5 + 1 unequal charges on the sphere S² with the long-range repulsion −r

6 classical particles lie on the unit sphere in ℝ³: 5 of kind A with charge q = 1 and 1 of kind B with charge q = 3. A pair at chord distance r has the energy qq′ times −r. Enclose the lowest total energy E₀.

Bounds are rounded outwards (lower ones down, upper ones up) after allowing for numerical error, which can move even a round value. Unless stated otherwise, gaps come from the printed bounds, and shares of the gap are rounded so that they add up.

With t = x·y = 1 − r²/2, two unit charges have f(t) = −(2 − 2t)^(1/2). The zonal polynomials of S² are P₁ = t, P₂ = (3t² − 1)/2, P₃ = (5t³ − 3t)/2, P₄ = (35t⁴ − 30t² + 3)/8, … By the addition theorem, Σ_ij z_i z_j P_k(t_ij) ≥ 0 for any weights z.

First take z = q. Then any h = Σ c_k P_k ≤ f with c₁, c₂, … ≥ 0 gives E₀ ≥ [64c₀ − 14h(1)]/2, as Σq = 8 and Σq² = 14. That is the Delsarte–Yudin problem for M = 32/7 ≈ 4.571 equal particles. If their low multipoles vanished, a particle's partners would have Σ t^j = M⟨t^j⟩ − 1, with the uniform average ⟨t^j⟩, that is −1, 0.5238, −1, … The best h of degree m touches f at the nodes t of their Gauss or Radau rule, with weights w, and proves 7 Σ w f. The table uses the unrounded t and w.
m | t (w) | f(t) | lower bound
1 | −7/25 (3.57) | −1.600 | −40.001
2 | −1 (0.42), −5/27 (3.16) | −2.000, −1.540 | −39.830

A single h touches f at the same t for all pairs, whatever their charges. Instead give pairs of the kinds a and b their own h_ab = c_ab + Σ G_k[a, b] P_k ≤ f. If the matrices G_k are positive semidefinite, each multipole term T_k = ½ Σ_ij q_i q_j G_k[a_i, a_j] P_k(t_ij) is nonnegative, and E is a constant plus Σ_pairs qq′(f − h_ab) + Σ T_k. A certificate of degree 2, checked in interval arithmetic, is
h_AA = −1.36721 + 0.7348 P₁ + 0.102 P₂
h_AB = −1.42429 + 0.6101 P₁ + 0.0217 P₂
The lone B has no pair of its own, and G_k[B, B] = 0.5066, 0.0047. The G_k pass an exact positivity test, with determinants 2.8×10⁻⁵, 8.5×10⁻⁶. The constant is qq′c_ab for each pair, less ½q² Σ_k G_k[a, a] for each particle:
E₀ ≥ 10 × (−1.36721) + 15 × (−1.42429) − 2.5 × 0.8368 − 4.5 × 0.5113 = −39.4293.

Semidefinite programs give the best certificates. The middle columns are the dual optimum's nearest shell with at least 0.05 partners, as t (partners), and are uncertified.
degree | A around A | A around B | lower bound | seconds
1 | 0.041 (4) | −0.483 (5) | −39.678 | 0.04
2 | 0.227 (3.46) | −0.498 (5) | −39.428 | 0.06
3 | 0.318 (2.8) | −0.414 (4.37) | −39.3416 | 0.08
6 | 0.318 (2.8) | −0.414 (4.37) | −39.3416 | 0.1
12 | 0.322 (2.78) | −0.418 (4.39) | −39.3414 | 0.2

The best of 800 numerical descents (point group C4v) has its nearest pairs in these ranges (up to four in a row).
pairs | t (partners) | energy of all such pairs
A around A | 0.36 (1.6), 0.13 (1.6), −0.74 (0.8) | −13.52890
A around B | −0.36 (4), −1 (1) | −25.79688
So −39.3414 ≤ E₀ ≤ −39.3257. Relative to the correlation energy (the 5.992 saved over random positions), the gap is 8.4% with a single h of degree 2, and with matrices 5.9% at degree 1, 1.7% at 2, 0.27% at 3, 0.27% at 6 and 0.26% at 12.

From unrounded values, the last gap comes from T₃ (39%), f − h on AA pairs (21%), T₂ (20%), T₇ (10%) and other terms, each no larger (10% in all). In the degree-12 certificate, the top eigenvectors of G₁, G₂, …, times the charges, weight a B 2.44, 0.44, −1.34 times as much as an A, against the charge ratio 3.